Quenched free energy of a disordered interface between two walls

An interface has heights 0 to 3, and at each step stays level, with weight x, or moves by one. It then gains the weight u at height 0 or v at height 3. Steps are independently of type A with v = 4 or B with v = 2, with probabilities 3/4 and 1/4, and x = 4 and u = 1 throughout. Bound γ = lim ⟨ln Z⟩/N = −βf per step.

Bounds are rounded outwards (lower ones down, upper ones up), as are the least and greatest ratios below. Gaps come from the printed numbers.

The state is the height. From the old state (row) to the new (column), the transfer matrices are A = [4 1 0 0; 1 4 1 0; 0 1 4 4; 0 0 1 16] and B = [4 1 0 0; 1 4 1 0; 0 1 4 2; 0 0 1 8].

By Jensen, averaging Z itself bounds γ from above: (3/4)A + (1/4)B = [8 2 0 0; 2 8 2 0; 0 2 8 7; 0 0 2 28]/2 has the characteristic polynomial 2λ⁴ − 52λ³ + 421λ² − 1344λ + 1463 and top eigenvalue 14.3417, so γ ≤ 2.6632. Multiplying each type's matrix by some c > 0 only adds ⟨ln c⟩ to γ, but can improve this annealed bound (Morita). Annealing shifts the types' frequencies to 0.854 and 0.146, and c = (1, 2) counters that. It gives [20 5 0 0; 5 20 5 0; 0 5 20 16; 0 0 5 64]/4, with eigenvalue 16.4423, and subtracting (1/4) ln 2 leaves γ ≤ 2.6266. Such weights on runs of 2, 3 and 4 steps give 2.6264849, 2.6264848 and 2.6264848. From below, ln Z is convex in the entries' logarithms, so each entry may be replaced by its geometric mean: [4 1 0 0; 1 4 1 0; 0 1 4 3.363586; 0 0 1 13.45434] has eigenvalue 13.8012, and γ ≥ 2.6247.

End the product of matrices with the column e = (1, 2, 1, 2), which doesn't change γ. A step M after the k steps W multiplies Z by a weighted mean of the ratios of WMe's components to We's, whatever came earlier. So the mean logarithms of the least and greatest ratio bound γ.
k = 0: Ae = (6, 10, 14, 33): 5 to 33/2; Be = (6, 10, 10, 17): 5 to 10. So ln 5 ≤ γ ≤ (3/4) ln(33/2) + (1/4) ln 10, or 1.609 ≤ γ ≤ 2.679.
k = 1: AAe = (34, 60, 198, 542): 17/3 to 542/33; ABe = (34, 56, 118, 282): 28/5 to 94/11; BAe = (34, 60, 132, 278): 17/3 to 278/17; BBe = (34, 56, 84, 146): 28/5 to 146/17. So (3/4) ln(17/3) + (1/4) ln(28/5) ≤ γ ≤ (9/16) ln(542/33) + (3/16) ln(94/11) + (3/16) ln(278/17) + (1/16) ln(146/17), or 1.731 ≤ γ ≤ 2.635.
k = 2: AAAe = (196, 472, 3020, 8870): 98/17 to 16.366; AABe = (192, 376, 1656, 4630): 96/17 to 8.543; ABAe = (196, 406, 1700, 4580): 98/17 to 16.242; ABBe = (192, 342, 976, 2420): 96/17 to 8.582; BAAe = (196, 472, 1936, 4534): 98/17 to 16.310; BABe = (192, 376, 1092, 2374): 96/17 to 8.540; BBAe = (196, 406, 1144, 2356): 98/17 to 1178/73; BBBe = (192, 342, 684, 1252): 96/17 to 626/73. The unrounded ratios give 1.746 ≤ γ ≤ 2.631.
k = 3: AAAAe = (1256, 5104, 48032, 144940): 314/49 to 16.341; AAABe = (1144, 3352, 25520, 75736): 286/49 to 8.539; AABAe = (1190, 3520, 25526, 74980): 595/96 to 16.195; AABBe = (1110, 2536, 13926, 39696): 185/32 to 8.574; ABAAe = (1256, 4020, 26352, 74480): 314/49 to 16.263; ABABe = (1144, 2788, 14240, 39076): 286/49 to 8.532; ABBAe = (1190, 2964, 14406, 38840): 595/96 to 16.050; ABBBe = (1110, 2244, 8086, 20716): 185/32 to 8.561; BAAAe = (1256, 5104, 30292, 73980): 314/49 to 16.317; BAABe = (1144, 3352, 16260, 38696): 286/49 to 8.535; BABAe = (1190, 3520, 16366, 38340): 595/96 to 16.150; BABBe = (1110, 2536, 9086, 20336): 185/32 to 8.567; BBAAe = (1256, 4020, 17284, 38208): 314/49 to 16.218; BBABe = (1144, 2788, 9492, 20084): 286/49 to 8.525; BBBAe = (1190, 2964, 9694, 19992): 595/96 to 15.969; BBBBe = (1110, 2244, 5582, 10700): 185/32 to 8.547. The unrounded ratios give 1.827 ≤ γ ≤ 2.629.

Gaps are relative to the plain annealed bound's excess over the last row's midpoint, 0.0367.
k | sequences | γ ≥ | γ ≤ | gap | time
3 | 16 | 1.827 | 2.629 | 2185% | <0.01 s
4 | 32 | 1.992 | 2.628 | 1733% | <0.01 s
5 | 64 | 2.210 | 2.627 | 1136% | <0.01 s
6 | 128 | 2.400 | 2.627 | 619% | <0.01 s
7 | 256 | 2.519 | 2.627 | 294% | <0.01 s
8 | 512 | 2.579 | 2.627 | 131% | <0.01 s
10 | 2,048 | 2.6185 | 2.6265 | 22% | 0.01 s
12 | 8,192 | 2.6251 | 2.6265 | 3.8% | 0.05 s
14 | 32,768 | 2.62627 | 2.62649 | 0.60% | 0.2 s
16 | 131,072 | 2.626450 | 2.626485 | 0.095% | 0.6 s
18 | 524,288 | 2.6264791 | 2.6264848 | 0.016% | 3 s

The periodic chain AABA = [354 288 100 80; 288 456 352 984; 102 400 1424 11600; 28 438 3508 35284] grows at 2.6260 per step, below γ. Long pure stretches, with eigenvalues 16.3267 and 8.4721, give 2.6288, above γ.